Do 4pσ and 4dσ cross in FeH²⁶⁺?

An electron in ℝ³ has H = −½Δ − 26/r_A − 1/r_B in atomic units, with A and B fixed R apart. In ξ = (r_A+r_B)/R and η = (r_B−r_A)/R, the level 4pσ has axial angular momentum m = 0, 2 nodes in ξ and one node in η, and 4dσ has m = 0, one node in ξ and 2 nodes in η (the names are those of the united atom). Are their energies E(R) ever equal?

Bounds are rounded outwards (lower ones down, upper ones up). The column "apart by at least" and the percentage come from the printed bounds.

4pσ starts from charge 27's 4p as −729/32 − (3159/80)R². 3sσ and 4pσ never cross, so at large R they end at −338/9 (n = 3 on A) and −169/8 (n = 4 on A), 4pσ with parabolic numbers n₁ = 2, n₂ = 1. There it is about −169/8 − 1/R + 3/(13R²).
4dσ starts from charge 27's 4d as −729/32 − 5.641R². 2sσ, 3pσ and 4dσ never cross, so at large R they end at −169/2 (n = 2 on A), −338/9 (n = 3 on A) and −169/8 (n = 4 on A), 4dσ with parabolic numbers n₁ = 1, n₂ = 2. There it is about −169/8 − 1/R − 3/(13R²).
These series put 4pσ lower at small R and 4dσ lower at large R.

With E = −2p²/R², 2r_Ar_B(H−E) is the sum of X = −∂(ξ²−1)∂ + p²(ξ²−1) − 27Rξ on ξ > 1 and Y = −∂(1−η²)∂ + p²(1−η²) − 25Rη on |η| < 1. 4pσ pairs X's third eigenvalue α with Y's second β, and 4dσ the second with the third. As α + β grows with p and vanishes at the level, a level is above a trial energy exactly when its α + β > 0 there. On Laguerre and Legendre series, X and Y are diagonal plus a sum of squares. Dropping the squares beyond a cut gives exact floors under α and β, and zeroing the coefficients beyond it gives ceilings.
At R = 0.1 and p = 0.3383, 4pσ has α ≤ −2.461 and β ≤ 2.451, so α + β ≤ −0.01; 4dσ has α ≥ −6.19 and β ≥ 6.20, so α + β ≥ 0.01. So 4pσ < −2(0.3383/0.1)² < 4dσ.
At R = 0.15 and p = 0.5075, 4pσ has α ≥ −2.735 and β ≥ 2.738, so α + β ≥ 0.003; 4dσ has α ≤ −6.49 and β ≤ 6.48, so α + β ≤ −0.01. So 4dσ < −2(0.5075/0.15)² < 4pσ.
Hence they cross between 0.1 and 0.15. At 0.15, cuts at N Laguerre and L Legendre terms give:
N | L | 4dσ | 4pσ | apart by at least | time
4 | 4 | [−23.8, −22.8] | [−29.2, −22.8] | overlap | 6 ms
5 | 4 | [−23.7, −22.8] | [−25.6, −22.8] | overlap | 6 ms
6 | 4 | [−23.67, −22.86] | [−23.01, −22.87] | overlap | 6 ms
6 | 6 | [−22.936, −22.934] | [−22.947, −22.880] | overlap | 6 ms
7 | 6 | [−22.9354, −22.9348] | [−22.8806, −22.8805] | 0.0542 | 6 ms

Bisecting [0.1, 0.15], with cuts that enclose each level to 1/30 of their difference before rounding:
R | 4pσ | 4dσ | lower | N, L (each the larger of the two levels')
0.12 | [−22.926, −22.924] | [−22.876, −22.875] | 4pσ | 8, 6
0.14 | [−22.899, −22.898] | [−22.914, −22.913] | 4dσ | 7, 6
0.13 | [−22.914, −22.913] | [−22.894, −22.893] | 4pσ | 7, 6
0.135 | [−22.9065, −22.9064] | [−22.9035, −22.9034] | 4pσ | 7, 7
0.138 | [−22.9019, −22.9017] | [−22.9095, −22.9094] | 4dσ | 7, 7
0.136 | [−22.90492, −22.90491] | [−22.90541, −22.90540] | 4dσ | 7, 7
0.1355 | [−22.9057, −22.9056] | [−22.9045, −22.9044] | 4pσ | 7, 7
0.1358 | [−22.90522, −22.90521] | [−22.90502, −22.90500] | 4pσ | 7, 7
A crossing lies in [0.1358, 0.136], a range of 0.15%. The product RE falls as R grows, by the virial theorem, so the energy there is between 0.136×(−22.905)/0.1358 ≥ −22.939 and 0.1358×(−22.905)/0.136 ≤ −22.871, using long cuts for 4pσ's floor at 0.136 and its ceiling at 0.1358.

There, uncertified, 4pσ has kinetic energy 22.70, ⟨ξ⟩ = 3.78 and ⟨η⟩ = −0.15 in its eigenfunctions of X and Y, and 4dσ has 23.18, 5.24 and −0.18, so the slopes differ by 0.48/0.136 ≈ 3.5. Both have m = 0, yet the non-crossing rule fails, because α is a further conserved quantity: about −2.66 for 4pσ and −6.39 for 4dσ.

Since RE falls, on a stretch [x, y] the difference 4pσ − 4dσ is at least (y × 4pσ's floor at y − x × 4dσ's ceiling at x)/y:
on [0.293, 0.3], (0.293×23.23 − 0.3×22.55)/0.3 ≥ 0.137;
on [0.2863, 0.293], (0.2863×23.22 − 0.293×22.56)/0.293 ≥ 0.129;
on [0.28, 0.2863], (0.28×23.21 − 0.2863×22.58)/0.2863 ≥ 0.119;
on [0.274, 0.28], (0.274×23.21 − 0.28×22.59)/0.28 ≥ 0.122;
on [0.2684, 0.274], (0.2684×23.2 − 0.274×22.6)/0.274 ≥ 0.125;
on [0.2631, 0.2684], (0.2631×23.19 − 0.2684×22.61)/0.2684 ≥ 0.122;
on [0.258, 0.2631], (0.258×23.18 − 0.2631×22.63)/0.2631 ≥ 0.100;
on [0.15, 0.15015], (0.15×22.934 − 0.15015×22.881)/0.15015 ≥ 0.0300.
With 82 more such stretches, not shown, that excludes a crossing from 0.15 to 0.3.